Effective mass along ∇y from the ground state's density, in a rectangular lattice with plane group p2gg

In the infinite continuum, H = −∇² + (∇²√ρ)/√ρ has ground state √ρ, where

ρ = 1 + 0.7 C₁ − 0.7 C₂
C₁ = cos x cos y
C₂ = sin 2x sin y

The coordinates are the phases of the reciprocal basis vectors, in which ∇² = ∂x² + 0.5∂y². For small k along ∇y the lowest band is φ|k|². Bound φ = m/m*, which is also a mean-field condensate's superfluid fraction at this density.

Bounds are rounded outwards (lower ones down, upper ones up). Percentages come from the printed numbers.

For periodic u, the state √ρ exp(iκ(y + u)) has energy κ²J, where J = ⟨ρ|∇(y + u)|²⟩ is a mean over the cell. The best u is exact to order κ², so φ = min J/0.5. Subdividing the cell proves 0.12 ≤ ρ ≤ 1.88, so φ ≥ 0.12. By Cauchy–Schwarz, any conserved current also gives a lower bound. A uniform one gives φ ≥ 1/⟨1/ρ⟩ ≥ 0.65, and straight streamlines (Leggett) the mean of each line's harmonic mean, φ ≥ 0.69. At fixed y, ρ averages to 1, so no u(y) improves on φ ≤ 1.

Any u has a residual r = ∇·ρ∇(y + u), and correcting it would lower J by exactly ⟨r (−∇·ρ∇)⁻¹ r⟩. Replacing ρ there by its extremes puts the minimum between J − R/0.12 and J − R/1.88, where R = ⟨r (−∇²)⁻¹ r⟩. These nine waves are needed, with −∇²f = tf:

wave | t | mean square
f₁ = cos x sin y | 1.5 | 1/4
f₂ = sin 2x cos y | 4.5 | 1/4
f₃ = sin x | 1 | 1/2
f₄ = sin 2y | 2 | 1/2
f₅ = sin x cos 2y | 3 | 1/4
f₆ = cos 2x sin 2y | 6 | 1/4
f₇ = sin 3x | 9 | 1/2
f₈ = sin 3x cos 2y | 11 | 1/4
f₉ = cos 4x sin 2y | 18 | 1/4

∇y·∇C₁ = −0.5 f₁ and ∇y·∇C₂ = 0.5 f₂. So u = 0 has r = −0.35 f₁ − 0.35 f₂ and R = 0.35²×(1/4)/1.5 + 0.35²×(1/4)/4.5 ≈ 0.02722, giving 0.546 ≤ φ ≤ 0.972, which gains nothing from below. Next vary u in f₁ and f₂.

−∇·(C₁∇f₁) = (1/4) f₄ + (3/4) f₆
−∇·(C₂∇f₁) = −(1/4) f₃ + (3/4) f₇ − f₈
−∇·(C₁∇f₂) = (1/2) f₃ + (3/4) f₅ + (3/2) f₇ + (7/4) f₈
−∇·(C₂∇f₂) = (1/4) f₄ − (9/4) f₉

With coefficients c₁ and c₂, J = 0.5 + 0.175 c₁ + 0.175 c₂ + 0.375 c₁² + 1.125 c₂². Near its minimum, u = −0.23 f₁ − 0.08 f₂ has J ≈ 0.4728 and
r = −0.005 f₁ + 0.01 f₂ + 0.06825 f₃ + 0.02625 f₄ + 0.042 f₅ + 0.12075 f₆ − 0.03675 f₇ + 0.259 f₈ + 0.126 f₉.
Then R ≈ 0.00509 (its largest parts being 46% from f₃, 30% from f₈ and 12% from f₆), so 0.860 ≤ φ ≤ 0.941. The best u has the symmetry of ∇y·∇ρ, and all such waves up to a cutoff give:

symmetrized waves in u | J/0.5 ≤ | φ ≥ | φ ≤ | width/(1 − φ) | time
5 with t ≤ 4.5 | 0.940 | 0.886 | 0.937 | 72% | 1 ms
11 with t ≤ 9 | 0.938 | 0.893 | 0.935 | 60% | 0.9 ms
25 with t ≤ 22 | 0.9309 | 0.9244 | 0.9305 | 8.7% | 10 ms
56 with t ≤ 49.5 | 0.9298 | 0.9286 | 0.9297 | 1.6% | 2 ms
124 with t ≤ 112.5 | 0.929529 | 0.929452 | 0.929524 | 0.10% | 11 ms
273 with t ≤ 244.5 | 0.9295118 | 0.9295091 | 0.9295116 | 0.0035% | 14 ms
441 with t ≤ 396 | 0.92951117 | 0.92951099 | 0.92951116 | 0.00024% | 26 ms

So 1.07583431 ≤ m*/m ≤ 1.07583451. Second order in ρ − 1 gives 1 − 0.02722/0.5, which is provably too high, by about 23% of 1 − φ. Along ∇x, φ lies in [0.7631, 0.7632], so that direction is heavier.

Changing the modulation gives:

ρ | second order | certified φ
1 + 0.35 C₁ − 0.35 C₂ | 0.9864 | [0.9856, 0.9857]
1 − 0.7 C₂ | 0.9864 | [0.9857, 0.9858]
1 + 0.7 C₁ | 0.9592 | [0.9566, 0.9567]